Two-sided bounds for a Dirac particle in a half-screened charge

In the continuum in three dimensions (ħ = c = 1, unit mass), the radial Dirac equations are G′ + κG/r = (1 + E − V)F and F′ − κF/r = (1 − E + V)G, with V = −0.475(1 + e^(−0.05r))/r. The less singular solution is taken at r = 0. Bound the lowest level above −1 for κ = −1 (1s1/2), κ = −2 (2p3/2) and κ = 1 (2p1/2). Errors are relative to the binding energy 1 − E.

Bounds are rounded outwards (lower ones down, upper ones up). Errors come from the printed numbers.

Eliminating F shows that Q = ∫[(G′ + κG/r)²/(1 + E − V) + (1 − E + V)G²] dr vanishes on an eigenfunction. Its denominator is positive for E > −1, as V ≤ 0. Completing the square with any guess y(r) for −F/G gives Q ≥ ∫(1 + y²)(L − E)G² dr, where L = V + (1 − y² + y′ − 2κy/r)/(1 + y²). So E ≥ inf L. Since Q falls as E rises, any G with Q < 0 at a trial energy under 1 puts a level below it (Talman's minimax). Averages are taken in G². From a simple start, and with coefficients from convex optimization, each step adds the term that does best and can be rounded and proved in interval arithmetic, with near ties going to the shorter formula. A few of the others, picked by rank, are compared with it, using unrounded and uncertified optima. The tables give L at a few radii, the lower bound's error, and the time to round and prove it. Errors are measured from the middle of a validated node count's interval.

Take κ = −1 (1s1/2). As V ≥ −0.95/r, E ≥ √(1 − 0.95²) ≥ 0.312 (3.5%).
1. With y = 0.724, L = V + (0.475824 + 1.448/r)/1.524176 ≥ 0.312, tightest at r = ∞.
2. Adding 1/(2 + r) removes 82% of the error. That gain would be 98% as large with e^(−0.5r) and 10% with r/(0.02 + r). With y = 0.7086 + 0.035/(2 + r), y′ + 2y/r = 1.4172/r + 0.035(4 + r)/(r(2 + r)²) and L ≥ 0.3313, tightest at r ≈ 0.26 and ∞.
3. Adding r e^(−0.5r) removes 93% of the error. That gain would be 99% as large with e^(−r) and 35% with 1/(0.2 + r). With y = 0.7056 + 0.0367/(2 + r) + 0.0084r e^(−0.5r), y′ + 2y/r = 1.4112/r + 0.0367(4 + r)/(r(2 + r)²) + 0.0042(6 − r)e^(−0.5r) and L ≥ 0.33521, tightest at r ≈ 0.036, 0.74 and ∞.
4. Adding r/(1 + r²) removes 41% of the error. That gain would be 81% as large with e^(−0.5r) and 6.1% with 1/(0.2 + r). With y = 0.7055 + 0.0369/(2 + r) + 0.01r e^(−0.5r) − 0.00135r/(1 + r²), y′ + 2y/r = 1.411/r + 0.0369(4 + r)/(r(2 + r)²) + 0.005(6 − r)e^(−0.5r) − 0.00135(3 + r²)/(1 + r²)² and L ≥ 0.33533, tightest at r ≈ 0.21 and 1.1.
A node count gives 0.33550344 < E < 0.33550346.
step | L(0.04) | L(0.25) | L(0.69) | L(1.5) | L(3) | error | time
1 | 0.336 | 0.336 | 0.336 | 0.335 | 0.334 | 3.5% | 20 ms
2 | 0.3467 | 0.3314 | 0.3339 | 0.3384 | 0.3426 | 0.63% | 0.1 s
3 | 0.33523 | 0.33528 | 0.33521 | 0.33567 | 0.33869 | 0.044% | 0.2 s
4 | 0.33539 | 0.33534 | 0.33539 | 0.33544 | 0.33797 | 0.026% | 0.3 s
G = r e^(−1.6r) has ⟨V⟩ = −158099/105625 ≈ −1.49680 and ⟨1.6²/(1.467 − V)⟩ ≈ 0.96275, whose sum is below −0.533, so E ≤ 0.467 (20%). G = r^0.31 e^(−0.945r) has ⟨V⟩ ≈ −2.872715187 and ⟨(0.69/r + 0.945)²/(1.335512 − V)⟩ ≈ 2.208222032, whose sum is below −0.664488, so E ≤ 0.335512 (0.0013%). The Schrödinger equation gives about 0.5716, rest mass included, which these bounds exclude even without the node count.

Take κ = −2 (2p3/2). As V ≥ −0.95/r, E ≥ √(1 − (0.95/2)²) ≥ 0.8799 (21%).
1. With y = 0.253, L = V + (0.935991 + 1.012/r)/1.064009 ≥ 0.8796, tightest at r = ∞.
2. Adding r/(20 + r) removes 98% of the error. That gain would be 99% as large with e^(−0.05r). With y = 0.255 − 0.027r/(20 + r), y′ + 4y/r = 1.02/r − 0.108(25 + r)/(20 + r)² and L ≥ 0.90075, tightest at r ≈ 3.7.
3. Adding e^(−0.1r) removes 98% of the error. That gain would be 99.6% as large with r e^(−0.05r). With y = 0.276 − 0.06035r/(20 + r) − 0.02322e^(−0.1r), y′ + 4y/r = 1.104/r − 0.2414(25 + r)/(20 + r)² + 0.002322(r − 40)e^(−0.1r)/r and L ≥ 0.9011398, tightest at r ≈ 2.5 and 7.1.
A node count gives 0.901147227 < E < 0.901147228.
step | L(1) | L(2.6) | L(4.5) | L(7.1) | L(10) | error | time
1 | 0.9040 | 0.9024 | 0.9012 | 0.8998 | 0.8985 | 22% | 20 ms
2 | 0.90454 | 0.90097 | 0.90081 | 0.90127 | 0.90178 | 0.40% | 0.1 s
3 | 0.9012347 | 0.9011403 | 0.9011446 | 0.9011398 | 0.9011622 | 0.0075% | 0.2 s
G = r² e^(−0.53r) has ⟨V⟩ ≈ −0.2305568 and ⟨0.53²/(1.9017 − V)⟩ ≈ 0.1322535, whose sum is below −0.0983, so E ≤ 0.9017 (0.56%). G = r^1.75 e^(−0.467r) has ⟨V⟩ ≈ −0.2323668076 and ⟨(0.25/r + 0.467)²/(1.9011479 − V)⟩ ≈ 0.1335146330, whose sum is below −0.0988521, so E ≤ 0.9011479 (0.00068%).

Take κ = 1 (2p1/2).
1. With y = −1.38 + 1.5r/(0.5 + r), y′ − 2y/r = 2.76/r − 3(1 + 4r)/(1 + 2r)² and L ≥ 0.762, tightest at r ≈ 1.4.
2. Adding r/√(4 + r²) removes 86% of the error. That gain would be 94% as large with e^(−0.5r). With y = −1.38 + 1.06r/(0.5 + r) + 0.496r/√(4 + r²), y′ − 2y/r = 2.76/r − 2.12(1 + 4r)/(1 + 2r)² − 0.992(2 + r²)/(4 + r²)^(3/2) and L ≥ 0.8225, tightest at r ≈ 0.67 and 2.8.
3. Adding r e^(−5r) removes 35% of the error. That gain would be 94% as large with 1/(0.2 + r). With y = −1.38 + 1.03r/(0.5 + r) + 0.517r/√(4 + r²) − 0.31r e^(−5r), y′ − 2y/r = 2.76/r − 2.06(1 + 4r)/(1 + 2r)² − 1.034(2 + r²)/(4 + r²)^(3/2) + 0.31(1 + 5r)e^(−5r) and L ≥ 0.826, tightest at r ≈ 0.57 and 2.7.
A node count gives 0.83241 < E < 0.83242.
step | L(0.1) | L(0.82) | L(2.1) | L(4.1) | L(7) | error | time
1 | 1.243 | 0.799 | 0.779 | 0.842 | 0.891 | 42% | 0.1 s
2 | 0.9471 | 0.8243 | 0.8256 | 0.8303 | 0.8596 | 5.9% | 0.2 s
3 | 0.8289 | 0.8276 | 0.8285 | 0.8346 | 0.8642 | 3.8% | 0.4 s
G = r² e^(−0.78r) has ⟨V⟩ ≈ −0.34854 and ⟨(3/r − 0.78)²/(1.87 − V)⟩ ≈ 0.21824, whose sum is below −0.13, so E ≤ 0.87 (22%). G = r^0.56 e^(−0.384r) has ⟨V⟩ ≈ −0.629214 and ⟨(1.56/r − 0.384)²/(1.8358 − V)⟩ ≈ 0.464996, whose sum is below −0.1642, so E ≤ 0.8358 (2.0%).

Without the node counts, the best bounds above put E(−2) − E(−1) between 0.56562 and 0.56582, and E(1) − E(−2) between −0.0752 and −0.0653, which fixes the sign of this spin–orbit splitting.